Sums of squares for the gap of a 5-state chain with a matrix-product ground state

On an infinite chain with the states |0⟩, |1⟩, |2⟩, |3⟩, |4⟩, Ω has amplitudes ⋯A(s₁)A(s₂)⋯, where
A(0) = [[0,1,0], [1,0,1], [0,1,0]]
A(1) = [[1,0,1], [0,1,0], [1,0,−1]]
A(2) = [[1,0,−1], [0,−1,0], [−1,0,−1]]
A(3) = [[0,1,0], [1,0,1], [0,−1,0]]
A(4) = [[1,0,1], [0,1,0], [0,0,0]]
In H = Σhᵢ, each h = P₁ + 3P₂ acts on 2 adjacent sites. The P's project on the spans of these vectors:
P₁: |11⟩ − |22⟩; |00⟩ − |03⟩ + |12⟩ + |21⟩; |00⟩ − |14⟩ + |24⟩ − |33⟩; |00⟩ + |33⟩ − |41⟩ + |42⟩; |03⟩ − |14⟩ − |24⟩ + |33⟩; |12⟩ + |21⟩ + |30⟩ − |33⟩; |00⟩ − |11⟩ + |21⟩ − |33⟩ + |41⟩ + |42⟩; |03⟩ + |30⟩ − 2|44⟩
P₂: |10⟩ − |40⟩; |13⟩ + |20⟩; |01⟩ − |02⟩ − |10⟩ − |13⟩; |01⟩ − |13⟩ − |31⟩ + |43⟩; |02⟩ + |13⟩ − |32⟩ − |43⟩; |04⟩ − |10⟩ + |34⟩ − |43⟩; |04⟩ − |13⟩ − |34⟩ + |43⟩; |02⟩ + |13⟩ + |23⟩ − |32⟩ − |40⟩ + |43⟩
Bound the bulk gap Δ.

All bounds are rounded outwards (lower ones down, upper ones up). The factor after “at least” comes from the printed bounds, and is rounded down.

The entries of A(s₁)A(s₂) give the 2-site states that occur in Ω:
(1,1): |00⟩ + |03⟩ + 2|11⟩ + |14⟩ + 2|22⟩ + |24⟩ + |30⟩ + |33⟩ + 2|41⟩ + |44⟩
(1,2): |01⟩ − |02⟩ + |04⟩ + 2|10⟩ + 2|23⟩ + |31⟩ − |32⟩ + |34⟩ + 2|40⟩
(1,3): |00⟩ + |03⟩ − 2|12⟩ + |14⟩ + 2|21⟩ + |24⟩ + |30⟩ + |33⟩ − 2|42⟩ + |44⟩
(2,1): 2|01⟩ + |04⟩ + |10⟩ + |13⟩ − |20⟩ − |23⟩ + 2|31⟩ + |34⟩ + |40⟩ + |43⟩
(2,2): 2|00⟩ + |11⟩ − |12⟩ + |14⟩ − |21⟩ + |22⟩ − |24⟩ + 2|30⟩ + |41⟩ − |42⟩ + |44⟩
(2,3): −2|02⟩ + |04⟩ + |10⟩ + |13⟩ − |20⟩ − |23⟩ − 2|32⟩ + |34⟩ + |40⟩ + |43⟩
(3,1): |00⟩ + |03⟩ + 2|12⟩ + |14⟩ − 2|21⟩ − |24⟩ − |30⟩ − |33⟩
(3,2): |01⟩ − |02⟩ + |04⟩ + 2|13⟩ − 2|20⟩ − |31⟩ + |32⟩ − |34⟩
(3,3): |00⟩ + |03⟩ + 2|11⟩ + |14⟩ + 2|22⟩ − |24⟩ − |30⟩ − |33⟩
They span 9 of 25 dimensions. Products of length 2 span all 3×3 matrices and 3 sites have exactly 9 zero-energy states. So on any longer stretch those differ only by their end indices, and Ω is the infinite chain's only one.

The transfer map E(X) = ΣA(s)XA(s)ᵀ is [[3,1,2,1,3], [0,−2,0,2,0], [2,2,3,2,2], [0,2,0,−2,0], [2,0,2,0,2]] on X₁₁,X₁₃,X₂₂,X₃₁,X₃₃ and [[1,2,2,3], [2,1,3,2], [0,2,0,0], [2,0,0,0]] on X₁₂,X₂₁,X₂₃,X₃₂. From (x + 4)(x + 2)²x²(x − 1)²(x − 5)(x − 7) = 0 its top eigenvalue is λ = 7, with left eigenvector L = [[7,0,3], [0,7,0], [3,0,7]] and right R = diag(8, 7, 6). The next in modulus is 5, so the correlation length is 2.97.

One site has density matrix [[238,0,0,98,0], [0,257,−49,0,153], [0,−49,233,0,−77], [98,0,0,154,0], [0,153,−77,0,147]]/1029. A single mode Σₓe^(ikx)(Oₓ − ⟨O⟩)Ω is orthogonal to Ω, so Δ is at most its energy f/S, where f and S are the Fourier sums over all x of ⟨O₀†HOₓ⟩ and of the connected Cₓ = ⟨O₀†Oₓ⟩. Cₓ and S come from unrounded values. The 9 best distinct bounds from the |s⟩⟨t|, with k the best multiple of π/2 or π/3 for each O:
O | ⟨O⟩ | C₀, C₁, C₂ | f | k | S | Δ ≤
|0⟩⟨1| | 0 | 257/1029, 12/343, 0.0344 | 0.702 − 0.0593 cos k | 0 | 0.546 | 1.18
|0⟩⟨4| | 0 | 1/7, 34/1029, 170/7203 | 0.3742 − 0.05268 cos k | 0 | 55/147 | 0.860
|1⟩⟨0| | 0 | 34/147, 12/343, 0.0344 | 0.5023 − 0.05148 cos k | 0 | 0.5271 | 0.856
|1⟩⟨2| | −1/21 | 692/3087, −22/441, 2/63 | 0.416 − 0.0198 cos k | π | 0.470 | 0.928
|1⟩⟨3| | 0 | 22/147, 8/1029, 64/7203 | 0.322 + 0.00613 cos k | 0 | 0.219 | 1.50
|2⟩⟨0| | 0 | 34/147, 32/1029, 104/7203 | 0.397 + 0.0225 cos k | 0 | 0.405 | 1.04
|2⟩⟨1| | −1/21 | 764/3087, −22/441, 2/63 | 0.3540 − 0.03756 cos k | π | 0.4935 | 0.794
|2⟩⟨4| | −11/147 | 0.137, −0.00546, 0.00866 | 0.231 − 0.00698 cos k | π | 0.185 | 1.29
|4⟩⟨0| | 0 | 34/147, 34/1029, 170/7203 | 0.682 − 0.0363 cos k | 0 | 68/147 | 1.40
Optimizing a plane wave of one tensor B that replaces the A's on 1, 2, 3 sites (36, 180, 900 parameters, 4 s) gives Δ ≤ 0.0552, 0.0486, 0.0472 at k = 0.

Lower bounds. Let εₘ be the least nonzero level of m consecutive terms with open ends. Terms more than 1 apart commute, so their products are ≥ 0, and ‖h‖ ≤ 3. Squaring the block and adding its translates, as Knabe did, then gives Δ ≥ (mεₘ − 3)/(m − 1), which no length below makes positive. More flexibly, a semidefinite program makes Σᵢⱼhᵢhⱼ/(m − |i − j|) − γΣhᵢ/m + Y⊗1 − 1⊗Y ≥ 0 on the block, where Y acts on the excited states of m − 1 terms, within each class of strings that they connect. Over all translates Y cancels and only distant products are missing, so H² ≥ γH and Δ ≥ γ.
m | largest matrix | εₘ ≥ | unknowns in Y | γ | seconds
2 | 63 | 0.1489 | 72 | fails (≈ −0.75) | 0.06
3 | 313 | 0.1575 | 3422 | fails (≈ −0.014) | 15

So Δ ≤ 0.0472, and none of these lower bounds is positive. The level ε₃ exceeds Δ by a factor of at least 3.3. A ring of 6 sites has gap 0.0522 (uncertified), but these bounds are for the infinite chain.